Relaxation rate of a birth–death process with pairwise autocatalysis

A count n = 0, 1, 2, … rises by one at rate b(n) = 6 + 0.5n + 0.2n(n − 1) (inflow + division + pairwise autocatalysis) and falls by one at rate d(n) = 0.05n(n − 1)(n − 2) + 0.2n(n + 5) (three-body loss + recombination with an excess partner). Bound the generator's gap Δ, with no cut-off on n.

Bounds are rounded outwards (lower ones down, upper ones up), and the constant B in Hardy's inequality is rounded up. Percentages come from the printed bounds.

For any observable f, the differences f(n+1) − f(n) decay under a tridiagonal matrix whose row n is −d(n), a(n) = b(n) + d(n+1), −b(n+1). Constants drop out, so its lowest level is Δ. A positive trial vector with successive ratios v(n) gives Chen's Barta-type bound Δ ≥ inf κ(n), κ = a(n) − d(n)/v(n−1) − b(n+1)v(n).
With v = 1, κ = 0.15n² − 0.15n + 0.7, and runs 0.7, 0.7, 1, 1.6, 2.5, 3.7, …. Its least value is at n = 0, so Δ ≥ 7/10.

From π(n+1)/π(n) = b(n)/d(n+1), the equilibrium π runs 0.012, 0.060, 0.138, 0.201, 0.208, 0.166, 0.108, 0.060, 0.028, 0.012, 0.0045, …, with median 4. Hardy's inequality gives Δ ≥ 1/(4B), where B is the largest product of a tail's probability and the resistance Σ1/(πb) between it and the median. From the unrounded π, the largest on each side are 0.210 × 1.55 for n ≤ 2 and 0.215 × 0.943 for n ≥ 6. So Δ ≥ 1/(4 × 0.326) ≥ 0.766.

To force κ ≥ x, take p(n) = b(n+1)v(n) from the pivots p(n) = a(n) − x − b(n)d(n)/p(n−1):
n | b | d | a | p at x = 2.48, rounded down | at 2.49, up
0 | 6 | 0 | 7.2 | 4.72 | 4.71
1 | 6.5 | 1.2 | 9.3 | 5.167 | 5.154
2 | 7.4 | 2.8 | 12.5 | 6.009 | 5.99
3 | 8.7 | 5.1 | 17.1 | 7.236 | 7.203
4 | 10.4 | 8.4 | 23.4 | 8.847 | 8.782
5 | 12.5 | 13 | 31.7 | 10.85 | 10.71
6 | 15 | 19.2 | 42.3 | 13.27 | 12.92
7 | 17.9 | 27.3 | 55.5 | 16.19 | 15.19
8 | 21.2 | 37.6 | 71.6 | 19.88 | 16.64
9 | 24.9 | 50.4 | 90.9 | 25.29 | 13
10 | 29 | 66 | 113.7 | 35.53 | −36.02
11 | 33.5 | 84.7 | 140.3 | – | –
As p(10) ≥ b(11), continue with v = 1. Then κ(11 + j) − 2.48 ≥ 0.15j² + 3.15j + 14.72 ≥ 0, so Δ ≥ 2.48. The pivot −36.02 shows that a finite block has a level at or below 2.49, so Δ ≤ 2.49.

The same two tests, with x optimized:
pivots kept | tail v | Δ ≥ | Δ ≤ | width over the best upper bound | seconds
2 | 1 | 0.699 | 5.27 | 184% | 0.04
4 | 1 | 1.26 | 3.54 | 92% | 0.05
6 | 1 | 2.06 | 2.83 | 31% | 0.04
9 | 1 | 2.461 | 2.516 | 2.2% | 0.04
11 | 1 | 2.4813 | 2.4871 | 0.23% | 0.05
13 | 1 | 2.48301 | 2.48346 | 0.018% | 0.05
15 | 1 | 2.48312 | 2.48315 | 0.0012% | 0.05

So 2.48312 ≤ Δ ≤ 2.48315, a width of 0.0012% of the upper bound. Hardy reaches 31% of that bound, and v = 1 reaches 28%. The test function n has ⟨b⟩/Var n ≈ 11.27/3.648, about 1.24 times that bound (uncertified).